Electrons at fillings 1/5, 2/5 and 3/5 of the n = 1 Landau level, above a metal gate

Spin-polarized electrons on the infinite plane are confined to the n = 1 Landau level, with ν particles per flux quantum. Lengths are in magnetic lengths ℓ, and energies in e²/ℓ. A metal plane at distance 3 gives each charge an opposite image. The pair potential is v(r) = 1/r − 1/√(r² + 36), with transform v̂(k) = 2π(1 − exp(−6k))/k. The level's form factor is F = 1 − (1/2)x, with x = k². We bound ε, the least interaction energy per particle less the uniform mean field, in this projected model.

Bounds are rounded outwards: lower ones and their terms down, and upper ones (the trial states' energies) up. Gaps and percentages come from the printed numbers.

The guiding centres Rⱼ have a structure factor s = ⟨|Σⱼ exp(ik·Rⱼ)|²⟩/N ≥ 0, averaged over angles and without the mean density's peak. Write x = k² and [f] = ∫s f exp(−x/2) dx. A particle has on average aₘ = 2ν − 2(−1)ᵐ + [Lₘ] ≥ 0 partners of relative angular momentum m, with Laguerre's Lₘ(x). The statistics make aₘ = 0 for even m. Pairs of holes can't be negative in number either, so aₘ ≥ 8 − 4/ν for odd m. With U = (1 − (1/2)x)² v̂/(4π), ε = ε₀ + [U]/2, where ε₀ = −½∫U exp(−x/2) dx = −0.39253, rounded down. Since s ≥ 0, any W ≤ U has [W] ≤ [U]. A certificate is a W whose moment the constraints bound from below. Interval arithmetic proves each inequality for all x > 0.

Those are the pair constraints. For three-fermion operators O, ⟨O†O + OO†⟩ ≥ 0 gives matrix conditions on the same unknowns. T2 is for a pair with odd m and a hole with angular momentum j about it, up to some m + j. Its diagonal is aₘ/4 + [ψ] ≥ 1, where ψ = 2(i!/(i + l)!) xˡ Lᵢ⁽ˡ⁾(x)² exp(−x/2), i = min(m, j) and l = |m − j|. T1 is for three particles, up to some total angular momentum, and starts with 3a₁ + a₃ ≥ 16 − 16/(3ν).

ν = 1/5.
W = 0.154L₀ + 0.035L₁ + 0.114L₂ + 0.021L₃ = 0.324 − 0.326x + 0.177x²/2 − 0.021x³/6 ≤ U

x | 0.5 | 1 | 1.8 | 4 | 7.6 | 10 | 15
U | 0.3920 | 0.1247 | 0.0037 | 0.2500 | 1.422 | 2.530 | 5.454
W | 0.1827 | 0.0830 | 0.0035 | 0.2120 | 1.422 | 2.414 | 3.534

So [W] = 0.424 − 0.648ν + 0.035a₁ + 0.021a₃, and ε ≥ −0.39253 + 0.14720 = −0.24533.

ν = 2/5. Use T2 for m = 1 and j = 2, with ψ = x(2 − x)² exp(−x/2). The optimum with pair constraints alone violates it, with a₁/4 + [ψ] = 0.705.
W = 0.1L₀ + 0.011L₁ + 0.087L₂ + 0.007L₃ + 0.032ψ = 0.205 − 0.206x + 0.108x²/2 − 0.007x³/6 + 0.032ψ ≤ U

x | 0.5 | 1 | 1.9 | 4 | 6.4 | 12.4
U | 0.3920 | 0.1247 | 0.0009 | 0.2500 | 0.9566 | 3.839
W | 0.1434 | 0.0712 | 0.0008 | 0.2396 | 0.9542 | 3.816

So [W] ≥ 0.20866 + 0.006a₃ + 0.032(a₁/4 + [ψ] − 1) + 0.001(3a₁ + a₃ − 8/3), and ε ≥ −0.39253 + 0.10433 = −0.28820.

ν = 3/5. Use T2 for m = 1 and j = 2, with ψ = x(2 − x)² exp(−x/2). The optimum with pair constraints alone violates it, with a₁/4 + [ψ] = 0.804.
W = 0.1L₀ + 0.011L₁ + 0.087L₂ + 0.007L₃ + 0.032ψ = 0.205 − 0.206x + 0.108x²/2 − 0.007x³/6 + 0.032ψ ≤ U

x | 0.5 | 1 | 1.9 | 4 | 6.4 | 12.4
U | 0.3920 | 0.1247 | 0.0009 | 0.2500 | 0.9566 | 3.839
W | 0.1434 | 0.0712 | 0.0008 | 0.2396 | 0.9542 | 3.816

So [W] ≥ 0.13911 + 0.006(a₃ − 4/3) + 0.032(a₁/4 + [ψ] − 1) + 0.001(3a₁ + a₃ − 64/9), and ε ≥ −0.39253 + 0.06955 = −0.32298.

Upper bounds come from Hartree–Fock states. Uniform occupation gives νε₀, and each density wave adds its direct energy less its exchange.

State | ν = 1/5 | ν = 2/5 | ν = 3/5
uniform occupation | −0.0785 | −0.1570 | −0.2355
stripes | −0.1832 (period 5.3) | −0.2493 (period 5) | −0.2970 (period 5)
triangular Wigner crystal | −0.2127 | −0.2503 | −0.2977 (of holes)
triangular crystal of 2-particle bubbles | −0.1618 | −0.2562 | −0.3016 (of holes)
triangular crystal of 3-particle bubbles | – | −0.2386 | −0.2899 (of holes)

Optimized lower bounds follow, first from the pair constraints up to a given m, and last with one group of them left out.

Constraints | ν = 1/5 | ν = 2/5 | ν = 3/5 | Time
s ≥ 0 alone | −0.3926 | −0.3926 | −0.3926 | –
m ≤ 1 | −0.3926 | −0.3926 | −0.3926 | 0.03 s
m ≤ 3 | −0.2453 | −0.2926 | −0.3259 | 0.05 s
m ≤ 5 | −0.2329 | −0.2923 | −0.3257 | 0.08 s
m ≤ 7 | −0.2311 | −0.2921 | −0.3256 | 0.06 s
m ≤ 11 | −0.2311 | −0.2917 | −0.3254 | 0.07 s
m ≤ 15 | −0.2309 | −0.2917 | −0.3253 | 0.1 s
m ≤ 19 | −0.2306 | −0.2917 | −0.3253 | 0.1 s
pairs and T1 to 15 | −0.2306 | −0.2887 | −0.3233 | 0.3 s
pairs and T2 to 4 | −0.2306 | −0.2875 | −0.3225 | 0.2 s
pairs and T2 to 10 | −0.2301 | −0.2807 | −0.3180 | 0.7 s
pairs and T1 to 15 and T2 to 16 | −0.2285 | −0.2779 | −0.3161 | 1.4 s
m ≤ 19 without the statistics' zeros | −0.2308 | −0.2920 | −0.3255 | –
m ≤ 19 without aₘ ≥ 0 | −0.2651 | −0.2970 | −0.3253 | –
m ≤ 19 without hole pairs | – | – | −0.3286 | –

With gaps relative to the best trial state's gain over uniform occupation:
At ν = 1/5, −0.2285 ≤ ε ≤ −0.2127 (12%); T1 and T2 close 12% of the gap that pairs leave.
At ν = 2/5, −0.2779 ≤ ε ≤ −0.2562 (22%); T1 and T2 close 39% of the gap that pairs leave.
At ν = 3/5, −0.3161 ≤ ε ≤ −0.3016 (22%); T1 and T2 close 39% of the gap that pairs leave.

The first amplitudes at the relaxations' optima are uncertified, and 0 means under 0.0005.

m | 1 | 3 | 5 | 7
pseudopotential Vₘ | 0.269 | 0.178 | 0.104 | 0.0724
ν = 1/5: aₘ with pair constraints | 0 | 0 | 0 | 0.83
with T1 and T2 | 0 | 0 | 0.31 | 1.21
in the best trial state | 0.01 | 0.17 | 0.71 | 1.38
ν = 2/5: aₘ with pair constraints | 0.64 | 0 | 5.15 | 1.72
with T1 and T2 | 1.02 | 0.25 | 2.98 | 1.78
in the best trial state | 1.14 | 0.86 | 1.68 | 2.07
ν = 3/5: aₘ with pair constraints | 1.76 | 1.33 | 4.77 | 2.48
with T1 and T2 | 2.01 | 1.50 | 3.32 | 2.52
in the best trial state | 2.09 | 1.91 | 2.45 | 2.71